Coupled CH₃ and CD₃ tops in (E)-3-penten-2-one

In (E)-3-penten-2-one (SMILES C/C=C/C(C)=O), with the dihedral O–C–C–C near 0°, top 1 is a CH₃ on C and top 2 a CD₃ on C, with top 1 nearer to the O atom. Let φᵢ be top i's angle from the potential's minimum, right-handed about the bond that points out to it. With pᵢ = −i∂/∂φᵢ, yᵢ = 1 − cos 3φᵢ and sᵢ = sin 3φᵢ, the model on the torus is, in cm⁻¹,

H = 5.43p₁² + 2.95p₂² − 0.46p₁p₂ + 174y₁ + 333y₂ + 3s₁s₂.

The potential was fitted to MP2/def2-TZVP energies of relaxed structures (rms error 4 cm⁻¹), and the kinetic terms come from the moments of inertia; the rounded numbers define H. Each pᵢ is conserved modulo 3. Let E(σ₁,σ₂) be the lowest level with pᵢ ≡ σᵢ, and bound E(0,0), E(1,0), E(0,1), E(1,1) and E(1,−1) well enough to order them. All claims are about this model, not about experiment.

Bounds, including derived ones and the separated tops' levels, are rounded outwards (lower ones down, upper ones up), unless marked ≈. The percentage comes from the printed numbers.

First separate the tops, using −0.46p₁p₂ ≥ −0.23(p₁² + p₂²) and 3s₁s₂ ≥ −1.5(s₁² + s₂²). Then H ≥ h₁ + h₂, with h₁ = 5.2p₁² + 174y₁ − 1.5s₁² and h₂ = 2.72p₂² + 333y₂ − 1.5s₂². Plane waves with a bounded tail give their two lowest levels from below: h₁ has 60.3 and 174.553 for σ = 0, and 60.317 and 174 for σ = ±1; h₂ has 62.024 and 182.832 for σ = 0, and 62.024 and 182.832 for σ = ±1. The sum of the two tops' lowest levels bounds a sector's lowest level. The smaller sum with one top excited, β, bounds its next level.

sector | separable bound | β
(0,0) | 122.324 | 236.577
(1,0) | 122.341 | 236.024
(0,1) | 122.324 | 236.577
(1,1) | 122.341 | 236.024
(1,−1) | 122.341 | 236.024

Against the upper bound E(0,0) ≤ 126.680204 found below, this is 4.36 too low (3.4% of E(0,0), in 400 ms), whereas the product state closest to the last Ritz vector below gives E(0,0) ≤ 126.751, 0.071 higher. Switching on one coupling at a time (uncertified), −0.46p₁p₂ moves the level by −0.050 and leaves a slack of 3.7; 3s₁s₂ moves the level by −0.0017 and leaves a slack of 0.68.

In waves with pᵢ = σᵢ + 3kᵢ, the diagonal is the kinetic energy plus 507, and the elements for a step in (p₁, p₂) are −87 for ±(3, 0), −166.5 for ±(0, 3), −0.75 for ±(3, 3) and 0.75 for ±(3, −3). Keep |kᵢ| ≤ M. The Ritz vector's mean and variance, evaluated exactly, go into Temple's inequality with β. In the table it first beats the separable bound at M = 3, where it is 127.345 − 401.66/(236.577 − 127.345) ≈ 123.67 for E(0,0). Differences between sectors are taken before the levels' bounds are rounded.

M | E(0,0) | E(1,0) − E(0,0) | E(0,1) − E(0,0) | E(1,1) − E(1,−1) | time
1 | [−120, 184] | [−324, 306] | [−317, 306] | [−343, 345] | 10 ms
2 | [104, 135] | [−32, 31] | [−32, 32] | [−34, 34] | 20 ms
3 | [123.6, 127.4] | [−3.8, 3.8] | [−4.4, 4.0] | [−4.7, 4.7] | 30 ms
4 | [126.46, 126.72] | [−0.24, 0.28] | [−0.36, 0.28] | [−0.38, 0.38] | 50 ms
5 | [126.6722, 126.6811] | [0.012, 0.030] | [−0.015, 0.010] | [−0.016, 0.016] | 70 ms
6 | [126.68004, 126.68022] | [0.02102, 0.02138] | [−0.00035, 0.00020] | [−0.00037, 0.00037] | 200 ms
7 | [126.680201, 126.680204] | [0.021200, 0.021205] | [−2.1×10⁻⁶, 4.9×10⁻⁶] | [−4.9×10⁻⁶, 4.9×10⁻⁶] | 100 ms
8 | [126.680203, 126.680204] | [0.021202, 0.021203] | [2.595×10⁻⁶, 2.651×10⁻⁶] | [−4.3×10⁻⁸, 4.0×10⁻⁸] | 300 ms
9 | [126.680203, 126.680204] | [0.021202, 0.021203] | [2.6347×10⁻⁶, 2.6351×10⁻⁶] | [−1.49×10⁻⁹, −1.03×10⁻⁹] | 300 ms
10 | [126.680203, 126.680204] | [0.021202, 0.021203] | [2.6349×10⁻⁶, 2.6350×10⁻⁶] | [−1.2604×10⁻⁹, −1.2586×10⁻⁹] | 300 ms
11 | [126.680203, 126.680204] | [0.021202, 0.021203] | [2.6349×10⁻⁶, 2.6350×10⁻⁶] | [−1.2596×10⁻⁹, −1.2595×10⁻⁹] | 500 ms

The sign of E(1,0) − E(0,0) is fixed at M = 5, the sign of E(0,1) − E(0,0) is fixed at M = 8 and the sign of E(1,1) − E(1,−1) is fixed at M = 9. The last row's bounds also put E(1,0) − E(0,1) in [0.021199, 0.021200] and E(1,1) − E(1,0) in [2.6338×10⁻⁶, 2.6339×10⁻⁶], so the order in (E)-3-penten-2-one is E(0,0) < E(0,1) < E(1,0) < E(1,1) < E(1,−1). The splitting E(1,0) − E(0,0) is 635.61 to 635.65 MHz. For independent tops the splittings would add; here the mean of E(1,±1) departs from that by an amount in [−5.31×10⁻¹⁰, −5.30×10⁻¹⁰]. Alone, and uncertified, −0.46p₁p₂ would make E(1,1) − E(1,−1) equal to −1.3×10⁻⁹, and 3s₁s₂ to −3.5×10⁻¹⁵.

Gaps and ratios use the printed bounds unless stated. Intermediate decimals and uncertified values are each rounded from full precision. The conclusions use the row M = 11.